Exactly solvable pieces for the spin-1/2 Heisenberg model on the doubly decorated honeycomb lattice, J = (1, 1/2)

Spins 1/2 sit on the infinite honeycomb lattice with two extra sites in a row on every bond. Its 2D cell has eight sites (A1, A2, B1 to B6), and B6(−1,0) is B6 shifted by (−1,0) cells. Each cell's nine bonds form two symmetry classes:
class 1, J₁ = 1: A1–B1, A1–B2, A1–B3, A2–B4, A2–B5, A2–B6 (making three-arm stars)
class 2, J₂ = 1/2: B1–B4, B2–B6(−1,0), B3–B5(0,−1) (making dimers)
H = Σ J Sᵢ·Sⱼ counts each bond once, with ħ = 1. Bound the ground-state energy per site, e.

Decimal bounds are rounded outwards (lower ones down, upper ones up). Gaps and percentages come from the printed numbers.

Let cₖ be the mean of ⟨S·S⟩ over class k. The classes have 3/4 and 3/8 bonds per site, so e = (3/4)c₁ + (3/16)c₂. An operator inequality on a small piece, averaged over its symmetry copies, constrains c₁ and c₂ in any state. Minimizing e under such constraints gives a lower bound. A piece's sites are numbered as listed, and a sum of spins shares its letter with its quantum number.

Single bonds allow −3/4 ≤ c₁, c₂ ≤ 1/4, so e ≥ −45/64, with the optimum c = (−3/4, −3/4).

Stars.
(a) On the two-arm star {B1, A1, B4}, K = S₂+S₃ and T = S₁+K give S₁·K = (1/2)T(T+1) − (1/2)K(K+1) − 3/8, with minimum −1 at (K, T) = (1, 1/2) (next 0 at (0, 1/2), then 1/2 at (1, 3/2)). Its bonds 1–2 (class 1) and 1–3 (class 2) give c₁ + c₂ ≥ −1, which the last optimum's −3/2 violates.
(b) On the three-arm star {A1, B1, B2, B3}, K = S₂+S₃+S₄ and T = S₁+K give S₁·K = (1/2)T(T+1) − (1/2)K(K+1) − 3/8, with minimum −5/4 at (K, T) = (3/2, 1) (next −3/4 at (1/2, 0), then 1/4 at (1/2, 1)). Its three bonds of class 1 give 3c₁ ≥ −5/4, which the last optimum's −9/4 violates.
By (a) and (b), e = (3/16)(c₁ + c₂) + (3/16)(3c₁) ≥ −3/16 − 15/64 = −27/64, now at c = (−5/12, −7/12).

Trial states give upper bounds.
Put A2, B1, B2 and B3 down and A1, B4, B5 and B6 up in every cell. Then 6 of 6 and 3 of 3 bonds are antiparallel, so c = (−1/4, −1/4) and e ≤ −15/64 < −0.2343.
On each antiparallel bond, with i up and j down, now apply exp(−2iθ SˣᵢSʸⱼ), and write s = sin θ, u = cos θ. These gates commute, and a partner of spin S shortens a site's mean spin by u^(2S). Summing 2S over a site's partners gives m = 3 (A1, A2) and 2 (B1, B2, B3, B4, B5, B6). With g = uᵐ⁻¹, a gated bond's ⟨S·S⟩ is multiplied by gᵢgⱼ + s(gᵢ + gⱼ):
  c₁ = −(1/4)u³ − (1/4)su − (1/4)su²
  c₂ = −(1/4)u² − (1/2)su
At s = 0.44, c ≈ (−0.3685, −0.3992) and e ≤ −0.3512.
Or isolate the three-arm stars {A1, B1, B2, B3} and {A2, B4, B5, B6}, repeated in every cell. Rotation-averaged ground states make all other bonds vanish. On {A1, B1, B2, B3}, the levels are those of (b). So e ≤ (−2 × 5/4)/8 = −5/16 = −0.3125.

Each row keeps the pieces above it, except in the last column. Gaps run from the exact fractions above to the −0.3512 of the gated state, relative to its magnitude.
pieces added | inequalities kept for these pieces (the strongest for each left side) | e ≥ | gap | e ≥ from these and single bonds
single bonds | 4 | −0.7032 | 100% | −0.7032
stars | 2 | −0.4219 | 20% | −0.4219

So −0.4219 ≤ e ≤ −0.3512. The gated state leaves slack 0.2323 in (a) and 0.1445 in (b). Multiplied by 3/16 and 3/16, that is 62% and 38% of the gap of 0.0707. With e ≤ −0.3512, the inequalities above force −0.417 ≤ c₁ ≤ −0.291; −0.709 ≤ c₂ ≤ −0.206. Separable pairs have c₁ ≥ −1/4, so there are entangled bonds in class 1.